A three-state model of the dipole moment μ_z of VO₂⁺, bounded by hand

VO₂⁺ lies in the yz plane, with z pointing from V along the bisector of its two equal bonds. It has V–O = 1.54 Å and ∠OVO = 106°. Take the Coulomb Hamiltonian Ĥ of 8 electrons (30 more are frozen) in 8 orbitals: 1a₂² 3b₁² 9a₁² 6b₂² of Hartree–Fock (RHF) in def2-TZVP, and the lowest 4 of the 6 virtual combinations closest to the MINAO space. A is the dipole moment μ_z, Σqz over all charges q, about the centre of nuclear charge (in D).

Keep only the RHF determinant Φ and the normalized parts 1a₂ 9a₁ → 10a₁ 2a₂ of ĤΦ and 1a₂ → 2a₂ of AΦ. In that order, rounding defines a finite model. With rows separated by semicolons, the energy above Φ's, in 0.01 Eh, is
H = [0, 12, 0; 12, 77, 7; 0, 7, 44],
and A = −6.446 + 0.1B, with
B = [0, 0, 29; 0, 48, 17; 29, 17, 15].
Enclose ⟨B⟩ in the lowest eigenvector ψ of H, whose eigenvalue is E₀. Bounds are rounded outwards.

The bounds on s² and 2sΔ, and the second proof's energy U, are rounded up before they are used. Widths and the percentage come from the printed numbers.

Without its first row and column, H has Gershgorin discs that start at 77 − 7 = 70 and 44 − 7 = 37. By interlacing, its second eigenvalue is at least β = 37. The discs of B give −31 ≤ B ≤ 65. A trial vector with mean energy U and variance σ² is within an angle of ψ whose sine s obeys s² ≤ σ²/(σ² + (β − U)²). If B has mean b and variance Δ² in it, splitting ψ along and across it gives b − 2sΔ − s²(b + 31) ≤ ⟨B⟩ ≤ b + 2sΔ + s²(65 − b).

Φ itself has U = b = 0, σ² = 12² = 144 and Δ² = 29² = 841. So s² ≤ 144/(144 + 37²) ≈ 0.0952, 2sΔ ≤ 17.9, and ⟨B⟩ lies in [−21, 25].

First-order perturbation theory gives (1, −12/77, 0/44), and 20 times that rounds to v = (20, −3, 0). Then v·v = 409, Hv = (−36, 9, −21) and Bv = (0, −144, 529), so U = −747/409 ≈ −1.82641, σ² = 1818/409 − U² ≈ 1.1092, b = 432/409 ≈ 1.056 and Δ² = 300577/409 − b² ≈ 733.8. So s² ≤ 1.1092/(1.1092 + 38.826²) ≈ 0.000736, 2sΔ ≤ 1.47, and ⟨B⟩ lies in [−0.5, 2.6].

Correcting each entry but the first by its residual over H_ii − U gives (20, −3 − 3.5/78.8, 21/45.8), and 5 times that rounds to v = (100, −15, 2). Then v·v = 10229, Hv = (−180, 59, −17) and Bv = (58, −686, 2675), so U = −18919/10229 ≈ −1.849545, σ² = 36170/10229 − U² ≈ 0.11521, b = 21440/10229 ≈ 2.096 and Δ² = 7629585/10229 − b² ≈ 741.5. So s² ≤ 0.11521/(0.11521 + 38.85²) ≈ 7.64×10⁻⁵, 2sΔ ≤ 0.477, and ⟨B⟩ lies in [1.61, 2.58].

Correcting each entry but the first by its residual over H_ii − U gives (100, −15 − 31.3/78.8, 2 + 13.3/45.8), and 5 times that rounds to v = (500, −77, 11). Then v·v = 256050, Hv = (−924, 148, −55) and Bv = (319, −3509, 13356), so U = −474001/256050 ≈ −1.85120484, σ² = 878705/256050 − U² ≈ 0.0048118, b = 576609/256050 ≈ 2.252 and Δ² = 190797578/256050 − b² ≈ 740.1. So s² ≤ 0.0048118/(0.0048118 + 38.851²) ≈ 3.19×10⁻⁶, 2sΔ ≤ 0.0972, and ⟨B⟩ lies in [2.15, 2.35].

A second proof needs no gap. If H + λB − L is positive, its mean in ψ gives λ⟨B⟩ ≥ L − E₀ ≥ L − U, with U = −1.8512 from the last v. Each L is just under the lowest eigenvalue of H + λB, found numerically, at the best of 12 round λ of each sign. For λ = 0.002 and L = −1.84671 that matrix is [1.84671, 12, 0.058; 12, 78.94271, 7.034; 0.058, 7.034, 45.87671]. Eliminating from the last row up, exactly but shown rounded, leaves [1.846637, 11.991107; 11.991107, 77.864229], and finally 1.846637 − 11.991107²/77.864229 ≈ 4×10⁻⁶. All pivots are positive, so ⟨B⟩ ≥ (−1.84671 + 1.8512)/0.002 = 2.245.

For λ = −0.002 and L = −1.85606 that matrix is [1.85606, 12, −0.058; 12, 78.76006, 6.966; −0.058, 6.966, 45.82606]. Eliminating from the last row up, exactly but shown rounded, leaves [1.855987, 12.008817; 12.008817, 77.701161], and finally 1.855987 − 12.008817²/77.701161 ≈ 8×10⁻⁶. All pivots are positive, so ⟨B⟩ ≤ (−1.85606 + 1.8512)/(−0.002) = 2.43.

The two intervals are about equally wide. Together they put ⟨B⟩ in [2.245, 2.35], and this model's ⟨A⟩ in [−6.2215, −6.211] D. Diagonalization (uncertified) gives E₀ = −1.85131, a second eigenvalue of 42.7 against β = 37, and ⟨B⟩ = 2.336, of whose size the width is 4.5%. With all ¹A₁ states of these orbitals, ⟨A⟩ would be −5.40; the bounds cover neither the truncation nor the rounding.